Single positivity conditions for spinless fermions on a graph of seven sites and ten bonds

The c are fermion operators, and n = c†c. There are N particles. Enclose the lowest eigenvalue E₀ of
  (a) H = 3n₁n₂ + 8n₁n₃ + 3n₂n₄ + 3n₃n₅ + 3n₃n₆ + 8n₃n₇ + 8n₄n₇ + 8n₅n₆ + 3n₅n₇ + 3n₆n₇ − (c†₁c₂ + c†₁c₃ + c†₂c₄ + c†₃c₅ + c†₃c₆ − c†₃c₇ + c†₄c₇ + c†₅c₆ + c†₅c₇ + c†₆c₇ + h.c.); N = 2
  (b) H = 3n₁n₂ + 2n₁n₃ + 3n₂n₄ + 2n₃n₅ + 2n₃n₆ + 3n₃n₇ + 2n₄n₇ + 3n₅n₆ + 2n₅n₇ + 2n₆n₇ − (c†₁c₂ + c†₁c₃ + c†₂c₄ + c†₃c₅ + c†₃c₆ − c†₃c₇ + c†₄c₇ − c†₅c₆ + c†₅c₇ + c†₆c₇ + h.c.); N = 5

Bounds are rounded outwards (lower ones down, upper ones up). Percentages come from the rounded numbers as printed.

(a) H is unchanged by complex conjugation and the site permutations (5 6) and (1 4)(3 7). Average the ground state over the group that these generate, and write ≃ between operators that then have equal means. Then H ≃ −4c†₁c₂ − 4c†₁c₃ − 8c†₃c₅ + 2c†₃c₇ − 2c†₅c₆ + 6n₁n₂ + 16n₁n₃ + 12n₃n₅ + 8n₃n₇ + 8n₅n₆. The aim is to write this as a constant plus positive multiples of operators P with ⟨P⟩ ≥ 0. Below, |A|² is A†A. The standard conditions D, Q and G are A†A for A made of cc, c†c† and c†c, while T1 and T2 are A†A + AA† for ccc and c†cc.

With inequalities on single sites and bonds, the operators are
  P₁ = 2 − Σn ≃ 2 − 2n₁ − n₂ − 2n₃ − 2n₅ (mean 0)
  P₂ = n₁n₂ (D)
  P₃ = |n₁(1 − n₂) − c†₁c₂|² = n₁ + n₂ − 2n₁n₂ − (c†₁c₂ + h.c.) ≃ n₁ + n₂ − 2c†₁c₂ − 2n₁n₂
  P₄ = |n₁(1 − n₂) − 2c†₁c₂|² = n₁ + 4n₂ − 5n₁n₂ − (2c†₁c₂ + h.c.) ≃ n₁ + 4n₂ − 4c†₁c₂ − 5n₁n₂
  P₅ = n₁n₃ (D)
  P₆ = |2n₁(1 − n₃) − c†₁c₃|² = 4n₁ + n₃ − 5n₁n₃ − (2c†₁c₃ + h.c.) ≃ 4n₁ + n₃ − 4c†₁c₃ − 5n₁n₃
  P₇ = |3n₁(1 − n₃) − c†₁c₃|² = 9n₁ + n₃ − 10n₁n₃ − (3c†₁c₃ + h.c.) ≃ 9n₁ + n₃ − 6c†₁c₃ − 10n₁n₃
  P₈ = n₃n₅ (D)
  P₉ = |n₃(1 − n₅) − c†₃c₅|² = n₃ + n₅ − 2n₃n₅ − (c†₃c₅ + h.c.) ≃ n₃ + n₅ − 2c†₃c₅ − 2n₃n₅
  P₁₀ = n₃n₇ (D)
  P₁₁ = (1 − n₃)(1 − n₇) = 1 − n₃ − n₇ + n₃n₇ ≃ 1 − 2n₃ + n₃n₇ (Q)
  P₁₂ = |n₃(1 − n₇) + c†₃c₇|² = n₃ + n₇ − 2n₃n₇ + (c†₃c₇ + h.c.) ≃ 2n₃ + 2c†₃c₇ − 2n₃n₇
  P₁₃ = n₅n₆ (D)
  P₁₄ = |n₅(1 − n₆) − c†₅c₆|² = n₅ + n₆ − 2n₅n₆ − (c†₅c₆ + h.c.) ≃ 2n₅ − 2c†₅c₆ − 2n₅n₆
Then 24H ≃ 72P₁ + 252P₂ + 24P₃ + 12P₄ + 514P₅ + 18P₆ + 4P₇ + 480P₈ + 96P₉ + 229P₁₀ + 11P₁₁ + 24P₁₂ + 240P₁₃ + 24P₁₄ − 155, so E₀ ≥ −155/24 ≥ −6.4584.

Allowing triangles and tetrahedra too, the new operators are
  P₁₅ = |n₁(1 − n₃) − c†₁c₃|² = n₁ + n₃ − 2n₁n₃ − (c†₁c₃ + h.c.) ≃ n₁ + n₃ − 2c†₁c₃ − 2n₁n₃
  P₁₆ = |c₃ + c₅ − c₆ − c₇|² = n₃ + n₅ + n₆ + n₇ + (c†₃c₅ − c†₃c₆ − c†₃c₇ − c†₅c₆ − c†₅c₇ + c†₆c₇ + h.c.) ≃ 2n₃ + 2n₅ − 2c†₃c₇ − 2c†₅c₆
  P₁₇ = |c₃ − c₅ − c₆ + c₇|² = n₃ + n₅ + n₆ + n₇ − (c†₃c₅ + c†₃c₆ − c†₃c₇ − c†₅c₆ + c†₅c₇ + c†₆c₇ + h.c.) ≃ 2n₃ + 2n₅ − 8c†₃c₅ + 2c†₃c₇ + 2c†₅c₆
  P₁₈ = |c₃ − c₅ − c₆ + 2c₇|² = n₃ + n₅ + n₆ + 4n₇ − (c†₃c₅ + c†₃c₆ − 2c†₃c₇ − c†₅c₆ + 2c†₅c₇ + 2c†₆c₇ + h.c.) ≃ 5n₃ + 2n₅ − 12c†₃c₅ + 4c†₃c₇ + 2c†₅c₆
  P₁₉ = (n₃ + n₅ + n₆ + n₇ − 1)(n₃ + n₅ + n₆ + n₇ − 2) = 2 − 2n₃ − 2n₅ − 2n₆ − 2n₇ + 2n₃n₅ + 2n₃n₆ + 2n₃n₇ + 2n₅n₆ + 2n₅n₇ + 2n₆n₇ ≃ 2 − 4n₃ − 4n₅ + 8n₃n₅ + 2n₃n₇ + 2n₅n₆ (consecutive integers)
Then 10H ≃ 20P₁ + 100P₂ + 20P₃ + 200P₅ + 96P₈ + 74P₁₀ + 106P₁₃ + 16P₁₄ + 20P₁₅ + 2P₁₆ + 4P₁₇ + 4P₁₈ + 3P₁₉ − 46, so E₀ ≥ −23/5 = −4.6.

For an upper bound, fill the orthogonal orbitals (2, 3, 2, 3, 3, 3, 1) and (1, 2, −1, 2, −2, −2, 0). Then γᵢⱼ = ⟨c†ᵢcⱼ⟩ is the sum of vᵢvⱼ/|v|² over the orbitals v, so γ₁₁ = γ₃₃ = 13/90, γ₂₂ = γ₄₄ = γ₅₅ = γ₆₆ = γ₂₄ = γ₅₆ = 19/45, γ₇₇ = 1/45, γ₁₂ = γ₃₅ = γ₃₆ = 11/45, γ₁₃ = 1/30, γ₃₇ = 2/45, γ₄₇ = γ₅₇ = γ₆₇ = 1/15. By Wick's theorem, ⟨nᵢnⱼ⟩ = γᵢᵢγⱼⱼ − γᵢⱼ², so ⟨n₁n₂⟩ = ⟨n₃n₅⟩ = ⟨n₃n₆⟩ = ⟨n₃n₇⟩ = 1/810, ⟨n₁n₃⟩ = 8/405, ⟨n₂n₄⟩ = ⟨n₅n₆⟩ = 0, ⟨n₄n₇⟩ = ⟨n₅n₇⟩ = ⟨n₆n₇⟩ = 2/405. This gives −6·(11/45) − 2·(1/30) − 4·(19/45) + 2·(2/45) − 6·(1/15) = −53/15 from the hopping and 17·(1/810) + 8·(8/405) + 14·(2/405) = 67/270 from the interaction. So ⟨H⟩ = −887/270 ≤ −3.2851.

Hence −4.6 ≤ E₀ ≤ −3.2851, a gap of 37% of the energy that the trial state gains by hopping (3.533). Numerically (uncertified) E₀ ≈ −3.5608, so the lower bound has 79% of the slack.

(b) Average as before. Then H ≃ −4c†₁c₂ − 4c†₁c₃ − 8c†₃c₅ + 2c†₃c₇ + 2c†₅c₆ + 6n₁n₂ + 4n₁n₃ + 8n₃n₅ + 3n₃n₇ + 3n₅n₆.

With inequalities on single sites and bonds, the operators are
  P₁ = Σn − 5 ≃ −5 + 2n₁ + n₂ + 2n₃ + 2n₅ (mean 0)
  P₂ = (1 − n₁)(1 − n₂) = 1 − n₁ − n₂ + n₁n₂ (Q)
  P₃ = |2n₁(1 − n₂) − c†₁c₂|² = 4n₁ + n₂ − 5n₁n₂ − (2c†₁c₂ + h.c.) ≃ 4n₁ + n₂ − 4c†₁c₂ − 5n₁n₂
  P₄ = (1 − n₁)(1 − n₃) = 1 − n₁ − n₃ + n₁n₃ (Q)
  P₅ = |n₁(1 − n₃) − 3c†₁c₃|² = n₁ + 9n₃ − 10n₁n₃ − (3c†₁c₃ + h.c.) ≃ n₁ + 9n₃ − 6c†₁c₃ − 10n₁n₃
  P₆ = |n₁(1 − n₃) − 5c†₁c₃|² = n₁ + 25n₃ − 26n₁n₃ − (5c†₁c₃ + h.c.) ≃ n₁ + 25n₃ − 10c†₁c₃ − 26n₁n₃
  P₇ = (1 − n₃)(1 − n₅) = 1 − n₃ − n₅ + n₃n₅ (Q)
  P₈ = |n₃(1 − n₅) − c†₃c₅|² = n₃ + n₅ − 2n₃n₅ − (c†₃c₅ + h.c.) ≃ n₃ + n₅ − 2c†₃c₅ − 2n₃n₅
  P₉ = n₃n₇ (D)
  P₁₀ = (1 − n₃)(1 − n₇) = 1 − n₃ − n₇ + n₃n₇ ≃ 1 − 2n₃ + n₃n₇ (Q)
  P₁₁ = |n₃(1 − n₇) + c†₃c₇|² = n₃ + n₇ − 2n₃n₇ + (c†₃c₇ + h.c.) ≃ 2n₃ + 2c†₃c₇ − 2n₃n₇
  P₁₂ = (1 − n₅)(1 − n₆) = 1 − n₅ − n₆ + n₅n₆ ≃ 1 − 2n₅ + n₅n₆ (Q)
  P₁₃ = |n₅(1 − n₆) + c†₅c₆|² = n₅ + n₆ − 2n₅n₆ + (c†₅c₆ + h.c.) ≃ 2n₅ + 2c†₅c₆ − 2n₅n₆
Then 30H ≃ 300P₁ + 330P₂ + 30P₃ + 404P₄ + 5P₅ + 9P₆ + 480P₇ + 120P₈ + 67P₉ + 83P₁₀ + 30P₁₁ + 150P₁₂ + 30P₁₃ + 53, so E₀ ≥ 53/30 ≥ 1.7666.

Allowing triangles and tetrahedra too, the new operators are
  P₁₄ = |n₁(1 − n₂) − c†₁c₂|² = n₁ + n₂ − 2n₁n₂ − (c†₁c₂ + h.c.) ≃ n₁ + n₂ − 2c†₁c₂ − 2n₁n₂
  P₁₅ = |n₁(1 − n₂) − 2c†₁c₂|² = n₁ + 4n₂ − 5n₁n₂ − (2c†₁c₂ + h.c.) ≃ n₁ + 4n₂ − 4c†₁c₂ − 5n₁n₂
  P₁₆ = |n₁(1 − n₃) − c†₁c₃|² = n₁ + n₃ − 2n₁n₃ − (c†₁c₃ + h.c.) ≃ n₁ + n₃ − 2c†₁c₃ − 2n₁n₃
  P₁₇ = |2n₃(1 − n₅) − c†₃c₅|² = 4n₃ + n₅ − 5n₃n₅ − (2c†₃c₅ + h.c.) ≃ 4n₃ + n₅ − 4c†₃c₅ − 5n₃n₅
  P₁₈ = |c†₃ + c†₅ − c†₆ − c†₇|² = 4 − n₃ − n₅ − n₆ − n₇ − (c†₃c₅ − c†₃c₆ − c†₃c₇ − c†₅c₆ − c†₅c₇ + c†₆c₇ + h.c.) ≃ 4 − 2n₃ − 2n₅ + 2c†₃c₇ + 2c†₅c₆
  P₁₉ = (n₃ + n₅ + n₆ + n₇ − 2)(n₃ + n₅ + n₆ + n₇ − 3) = 6 − 4n₃ − 4n₅ − 4n₆ − 4n₇ + 2n₃n₅ + 2n₃n₆ + 2n₃n₇ + 2n₅n₆ + 2n₅n₇ + 2n₆n₇ ≃ 6 − 8n₃ − 8n₅ + 8n₃n₅ + 2n₃n₇ + 2n₅n₆ (consecutive integers)
Then 4H ≃ 30P₁ + 42P₂ + 32P₄ + 3P₁₁ + 3P₁₃ + 4P₁₄ + 2P₁₅ + 8P₁₆ + 8P₁₇ + P₁₈ + 9P₁₉ + 18, so E₀ ≥ 9/2 = 4.5.

For an upper bound, take the product (unnormalized; a ket lists its sites' occupations, and its own creation operators stand in the order of those sites):
  2|110⟩ + 5|101⟩ + 2|011⟩ on sites 1, 2 and 4, with ⟨c†₁c₂⟩ = ⟨c†₂c₄⟩ = 10/33, ⟨n₁n₂⟩ = ⟨n₂n₄⟩ = 4/33, ⟨n₁⟩ = ⟨n₄⟩ = 29/33
  3|1110⟩ + 2|1101⟩ − 2|1011⟩ − 3|0111⟩ on sites 3, 5, 6 and 7, with ⟨c†₃c₅⟩ = ⟨c†₃c₆⟩ = ⟨c†₅c₇⟩ = ⟨c†₆c₇⟩ = 3/13, ⟨c†₃c₇⟩ = −9/26, ⟨c†₅c₆⟩ = −2/13, ⟨n₃⟩ = ⟨n₇⟩ = 17/26, ⟨n₃n₅⟩ = ⟨n₃n₆⟩ = ⟨n₅n₇⟩ = ⟨n₆n₇⟩ = 1/2, ⟨n₃n₇⟩ = 4/13, ⟨n₅n₆⟩ = 9/13
The blocks are created one after another. Between two of them, hopping has mean 0, and densities are independent. This gives −4·(10/33) − 8·(3/13) + 2·(−9/26) + 2·(−2/13) = −1741/429 from the hopping and 6·(4/33) + 4·(29/33)·(17/26) + 8·(1/2) + 3·(4/13) + 3·(9/13) = 391/39 from the interaction. So ⟨H⟩ = 2560/429 ≤ 5.9674.

Hence 4.5 ≤ E₀ ≤ 5.9674, a gap of 36% of the energy that the trial state gains by hopping (4.058). Numerically E₀ ≈ 5.8406, so the lower bound has 91% of the slack.